Building a superpotential for the Cornell potential for strangeonium, one function at a time

In the continuum in three dimensions, H = −2∇² + V(r), in GeV and GeV⁻¹, for two quarks of mass 0.5, with V(r) = −0.6/r + 0.15r. Bound the lowest level E with ℓ = 0 and with ℓ = 1 by factorizing H. Errors are relative to the kinetic energy.

Bounds are rounded outwards (lower ones down, upper ones up). Errors come from the printed numbers, unless stated otherwise.

For ℓ = 0 and any φ(r), let A = d/dr − 1/r + φ. On reduced radial functions H = 2A†A + L, where L = V + 2(φ′ + 2φ/r − φ²), so E ≥ inf L (Barta), as A†A ≥ 0. If the solution of Au = 0 has a finite norm and energy, it gives the upper bound ⟨L⟩. Maximizing inf L is a convex problem. Of 32 candidate terms, each step adds the one that does best and can be rounded and proved in interval arithmetic, with near ties going to the shorter formula. A few of the others, picked by rank, are compared with it, using unrounded and uncertified optima. The tables give each step's bounds, L at a few radii, and the time to round and prove the lower bound. Errors are measured from the middle of the node count's interval.

1. Alone, √(1 + r) leaves an error of 11%. Using a constant instead would make it 3.7 times as large, and using 1/(10 + r) instead would make it 5.3 times as large. With φ = 0.2√(1 + r), L = −0.6/r − 0.08 + 0.07r + 0.8√(1 + r)/r + 0.2/√(1 + r) ≥ 0.56, tightest at r ≈ 2.6. Here u = r exp(−2(1 + r)^(3/2)/15).
2. Adding r/√(100 + r²) removes 97% of the error. That gain would be 84% as large with r/(100 + r²), 70% with r e^(−0.5r) and under 1% with 1/r. With φ = 0.15√(1 + r) + 0.3733r/√(100 + r²), L = −0.6/r − 0.045 + 0.105r + 0.6√(1 + r)/r + 0.15/√(1 + r) − 0.22398r√(1 + r)/√(100 + r²) + 2.2398/√(100 + r²) − 0.27870578r²/(100 + r²) − 0.7466r²/(100 + r²)^(3/2) ≥ 0.601, tightest at r ≈ 1.6 and 4.8. Here u = r exp(−0.1(1 + r)^(3/2) − 0.3733√(100 + r²)).
3. Adding r e^(−r²) removes 31% of the error. That gain would be 18% as large with r/(1 + r²), 11% with √(10 + r) and under 1% with 1/r. With φ = 0.15√(1 + r) + 0.3725r/√(100 + r²) − 0.0016r e^(−r²), φ′ = 0.075/√(1 + r) + 37.25/(100 + r²)^(3/2) + 0.0016(2r² − 1)e^(−r²) and L ≥ 0.60134, tightest at r ≈ 0.84, 1.9 and 4.7.

A validated node count gives 0.60208667 < E < 0.60208668, with a kinetic energy near 0.367.
step | lower | error | upper | error | L(0.5) | L(1.7) | L(3) | L(4.8) | L(8) | time
1 | 0.56 | 11% | 0.6045 | 0.66% | 0.878 | 0.581 | 0.563 | 0.615 | 0.772 | 20 ms
2 | 0.601 | 0.30% | 0.6020963 | 0.0026% | 0.6088 | 0.6010 | 0.6019 | 0.6010 | 0.6186 | 0.1 s
3 | 0.60134 | 0.20% | 0.602098 | 0.0031% | 0.60262 | 0.60140 | 0.60183 | 0.60135 | 0.6197 | 0.1 s

Refitting without one term multiplies the final unrounded error by ∞ (√(1 + r)), 53 (r/√(100 + r²)) and 1.4 (r e^(−r²)). At step 3 the dual optimum (uncertified), the lowest-energy distribution that these terms can't rule out, puts probabilities 0.0714, 0.4333 and 0.4953 at r ≈ 0.800, 1.99 and 4.66. Its ⟨r⟩ ≈ 3.23 and ⟨V⟩ ≈ 0.236 compare with the true 3.23 and 0.235.

For ℓ = 1, L = V + 2(φ′ + 4φ/r − φ²).

1. Alone, √(1 + r) leaves an error of 10%. Using a constant instead would make it 2.8 times as large, and using 1/(20 + r) instead would make it 3.7 times as large. With φ = 0.2√(1 + r), L = −0.6/r − 0.08 + 0.07r + 1.6√(1 + r)/r + 0.2/√(1 + r) ≥ 1.015, tightest at r ≈ 5.2. Here u = r² exp(−2(1 + r)^(3/2)/15).
2. Adding r/(400 + r²) removes 96% of the error. That gain would be 99% as large with r e^(−0.0025r²). With φ = 0.098√(1 + r) + 19.2r/(400 + r²), L = −0.6/r − 0.019208 + 0.130792r + 0.784√(1 + r)/r + 0.098/√(1 + r) − 7.5264r√(1 + r)/(400 + r²) + 192/(400 + r²) − 814.08r²/(400 + r²)² ≥ 1.0599, tightest at r ≈ 3.2 and 7.0. Here u = r² (400 + r²)^(−9.6) exp(−49(1 + r)^(3/2)/750).
3. Adding e^(−0.05r) removes 59% of the error. That gain would be 94% as large with 1/(20 + r). With φ = 0.173√(1 + r) + 10.04r/(400 + r²) − 0.098e^(−0.05r), φ′ = 0.0865/√(1 + r) − 10.04(20 + r)(r − 20)/(400 + r²)² + 0.0049e^(−0.05r) and L ≥ 1.06103, tightest at r ≈ 3.4 and 6.6.

A validated node count gives 1.06180936 < E < 1.06180937, with a kinetic energy near 0.446.
step | lower | error | upper | error | L(1) | L(3.2) | L(4.9) | L(6.9) | L(10) | time
1 | 1.015 | 10% | 1.0659 | 0.92% | 1.794 | 1.079 | 1.016 | 1.039 | 1.151 | 20 ms
2 | 1.0599 | 0.43% | 1.061833 | 0.0053% | 1.1368 | 1.0599 | 1.0610 | 1.0599 | 1.0774 | 70 ms
3 | 1.06103 | 0.17% | 1.0618155 | 0.0014% | 1.0810 | 1.06105 | 1.06135 | 1.06111 | 1.07147 | 0.1 s

These factorizations alone put the excitation energy between 0.4589 and 0.4605.